Contact forces on a line: energy bounds for AABBC with masses 1 : 4 : 2

Particles on a continuous line, at zero total momentum, have H = Σpᵢ²/2mᵢ − Σgᵢⱼ δ(xᵢ − xⱼ), with ħ = 1, masses m_A = 1, m_B = 4 and m_C = 2, and couplings g_AA = 2, g_AB = 1, g_AC = 1, g_BB = 0 and g_BC = 4. Like particles are bosons. Bound the bottom E of the spectrum of AABBC, and test its stability.

Bounds given as decimals are rounded outwards (lower ones down, upper ones up), and decimal values of ε down. Percentages come from the printed numbers.

Pairs. If the kinetic energy is shared out as Σaᵢⱼpᵢⱼ², with pᵢⱼ conjugate to xᵢ − xⱼ, each attractive pair contributes at least −g²/4a. With μ the reduced mass, the naive a = 1/(8μ) drops the pairs' overall motion, and Hall and Post's a = (mᵢ + mⱼ)/(2μΣm) does not. Their optimized version also mixes spectators' momenta into each pᵢⱼ (particles are numbered alphabetically). Percentages are gaps to the best upper bound, relative to its size.
The attractive pairs AA, AB, AC and BC get a = (1/4, 5/32, 3/16, 3/32) and E ≥ −4 + 4 × (−8/5) + 2 × (−4/3) + 2 × (−128/3) = −492/5 (203%), or a = (1/6, 25/96, 3/16, 3/16) and E ≥ −6 + 4 × (−24/25) + 2 × (−4/3) + 2 × (−64/3) = −4138/75 (70%). With p₁₂ = (p₁ − p₂)/2, p₁₃ = (p₁ − p₃)/2 − (85/327)p₂ − (239/654)p₄ − (130/327)p₅, p₁₅ = (p₁ − p₅)/2 − (165/664)p₂ − (255/664)(p₃ + p₄) and p₃₅ = (p₃ − p₅)/2 + (5/144)(p₁ + p₂) − (1/9)p₄, the shares can be a = (0.41544, 0.16670, 0.17801, 0.31818), rounded down, and E ≥ −36.36 (12%).

Orderings. Cut space into the orderings of the particles, and split each contact's g into shares y and y′ for the two orderings that meet there. In one ordering, give the particles numbers u that step up by y from left to right. Completing the squares |∂ᵢΨ + 2mᵢuᵢΨ|², with Σmu shifted to 0, absorbs those shares and leaves the energy ε = −2[Σmu² − (Σmu)²/Σm], so E ≥ min ε. One choice is y = g/2. Another is Barta's, 2mᵢuᵢ = −∂ᵢ ln ψ for ψ = exp(−Σκᵢⱼ|xᵢ − xⱼ|) with κ = μg, and then ε is ψ's local energy. Mirror images are counted together.
Here κ = 1 (AA), 4/5 (AB), 2/3 (AC), 0 (BB) and 16/3 (BC).
ordering | ε for y = g/2 | 2mu from ψ | its ε
AABBC | −61/3 | −49/15, −19/15, −56/15, −56/15, 12 | −2053/45
AABCB | −95 | −49/15, −19/15, −56/15, 4/3, 104/15 | −43/3
AACBB | −109/3 | −49/15, −19/15, −28/3, 104/15, 104/15 | −599/15
ABABC | −85/3 | −49/15, −16/3, 1/3, −56/15, 12 | −2101/45
ABACB | −133/3 | −49/15, −16/3, 1/3, 4/3, 104/15 | −77/5
ABBAC | −13/3 | −49/15, −16/3, −16/3, 29/15, 12 | −50.32
ABBCA | −23 | −49/15, −16/3, −16/3, 32/3, 49/15 | −3467/75
ABCAB | −47 | −49/15, −16/3, 0, 5/3, 104/15 | −733/45
ABCBA | −89 | −49/15, −16/3, 0, 16/3, 49/15 | −17.79
ACABB | −19/3 | −49/15, −32/3, 1/15, 104/15, 104/15 | −229/5
ACBAB | −109/3 | −49/15, −32/3, 16/3, 5/3, 104/15 | −671/15
BAABC | −47 | −104/15, −5/3, 1/3, −56/15, 12 | −45.20
BAACB | −205/3 | −104/15, −5/3, 1/3, 4/3, 104/15 | −1043/75
BABAC | −37/3 | −104/15, −5/3, −16/3, 29/15, 12 | −2197/45
BACAB | −17 | −104/15, −5/3, 0, 5/3, 104/15 | −14.80
BBAAC | −15 | −104/15, −104/15, −1/15, 29/15, 12 | −449/9
Halving is limited by AABCB, where u = (0, 1, 3/2, 7/2, 11/2) and E ≥ −2[311/2 − 36²/12] = −95 (192%). Barta's choice is limited by ABBAC, and gives E ≥ −50.32 (55%).

Best shares. Maximizing min ε, with y + y′ ≥ g at each contact, is a convex problem, whose solution is rounded here. The last column compares its multipliers with the orderings' probabilities in the best one-term trial state, each rounded so that they add up to 1.
ordering | y | ε | probability
AABBC | 1, 0.28, 0, 2.87 | −33.47 | 0.123 / 0.110
AABCB | 1, 0.13, 1.2, 1.13 | −33.55 | 0.107 / 0.139
AACBB | 1, −1.24, 2.8, 0 | −33.59 | 0.107 / 0.106
ABABC | 0.81, 0.72, −0.16, 2.64 | −33.64 | 0.064 / 0.055
ABACB | 0.75, 0.87, 0.32, 1.36 | −33.45 | 0.053 / 0.069
ABBAC | 0.87, 0, 1.16, 1.83 | −33.42 | 0.050 / 0.042
ABBCA | 0.73, 0, 2.85, −0.83 | −33.58 | 0.171 / 0.139
ABCAB | 0.62, 1.43, 0.68, 0.4 | −33.75 | 0.054 / 0.069
ABCBA | 0.6, 1.15, 1.15, 0.6 | −33.41 | 0.080 / 0.090
ACABB | −0.55, 2.24, 0.7, 0 | −33.57 | 0.044 / 0.040
ACBAB | −0.58, 2.57, 0.3, 0.27 | −33.67 | 0.060 / 0.053
BAABC | 0.19, 1, −0.21, 2.47 | −33.40 | 0.024 / 0.021
BAACB | 0.25, 1, 0.02, 1.53 | −33.72 | 0.019 / 0.026
BABAC | 0.13, 0.4, 1.21, 1.58 | −33.60 | 0.020 / 0.016
BACAB | 0.38, 0.98, 0.98, 0.38 | −33.44 | 0.009 / 0.013
BBAAC | 0, 0.6, 1, 1.55 | −33.49 | 0.015 / 0.012
So E ≥ −33.75, and with six decimals in y, E ≥ −33.55 (3.2%, 0.1 s).

Upper bounds. The state exp(−Σ c × gap between neighbours) is continuous if each rate c depends only on the two groups that the gap separates, and an ordering then has weight Π1/c, as does its mirror image.
Barta's ψ has c = 49/15 (A|ABBC), 104/15 (B|AABC), 12 (C|AABB), 68/15 (AA|BBC), 43/5 (AB|ABC), 209/15 (AC|ABB), 208/15 (BB|AAC) and 124/15 (BC|AAB), and the weighted mean of its unrounded ε gives E ≤ −30.70. Rates (3.3, 8.7, 11, 5, 10, 13, 13, 9.9) give −32.11, and a sum of six such terms gives −32.50 (7.1 s).

Result. The same method bounds the fragments, whose energies are the break-up thresholds. For the whole cluster, −33.55 ≤ E ≤ −32.50. The thresholds obey E(ABBC) ≥ −27.49, E(BBC) + E(AA) ≥ −25.45, E(AABC) ≥ −15.97 and E(AAB) + E(BC) ≥ −13.07, and the rest are no lower than the last, so AABBC is stable by at least 5.0.